Eight spin-½ bosons on Haldane's sphere at 2l = 4 with V₁ repulsion, total spin 3

N = 8 spin-½ bosons share the 5 orbitals of one Landau level on a sphere, a finite shell with l = 2. That is the value 2l = (1/2) N of the bosonic integer Hall ν = 2 state. With n_m the number of pairs of angular momentum 2l − m (spin triplets for even m, singlets otherwise), and Haldane's pseudopotentials V_m as coefficients,
H = n₁.
Bound the lowest energy E with total spin S = 3.

After allowing for any numerical error, bounds are rounded outwards (lower ones down, upper ones up). Gaps come from the printed numbers.

The 5 numbers n_m ≥ 0 sum to 28, of which S(S + 1)/2 + 3N(N − 2)/8 = 24 are triplets. Spread evenly over the pair states they give 2.800, the mean energy of all 1,155 states with S = S_z = 3. The best S = 3 vector in 116 occupation states (60 ms) gives E ≤ 0.425. Gaps to the upper bound are given as shares of the 2.375 gained below that mean.

Minimizing ⟨H⟩ over mean n_m, under conditions that every state obeys, bounds E from below. The rank-k density multipole has the square G_k = 8 + 2 Σ R_k(m) n_m ≥ 0, where the 6j symbol in R_k(m) = 5(−1)^m{2 2 4−m; 2 2 k} makes it a polynomial in x = (4 − m)(5 − m)/12 − 1: R₁ = x, R₂ = (12 x² + x − 4)/7. The spin density gives G′_k = 24 + 2 (Σ_triplet − 3 Σ_singlet) R_k n_m ≥ 0.
The G_k with k ≤ 1 leave the bound at the trivial 0. So does the full linear program (<1 ms), which leaves a gap of 18%.

In all, 0.000 ≤ E ≤ 0.425. The lower bound doesn't even rule out a zero-energy state.

The mean n_m at each optimum, and the structure factor from all the unrounded n_m (uncertified):
m | x | spread evenly | linear program | best trial
0 | 0.67 | 14.40 | 24.00 | 12.08
1 | 0 | 2.80 | 0 | 0.42
2 | −0.50 | 8.00 | 0 | 6.02
3 | −0.83 | 1.20 | 4.00 | 3.58
4 | −1.00 | 1.60 | 0 | 5.90
G_k/8 for k = 1, …, 4, linear program: 4.17, 3.21, 1.43, 0.38.
Best trial: 0.04, 3.40, 0.56, 2.33.

The same conditions, spin by spin, give only E ≥ 0, and the upper bounds are 0.863 at S = 0, 0.889 at S = 1, 0.658 at S = 2, 0.425 at S = 3 and 0.001 at S = 4.
No spin is excluded for the ground state. A Zeeman term −B S_z forces S = 4 when B > 0.001.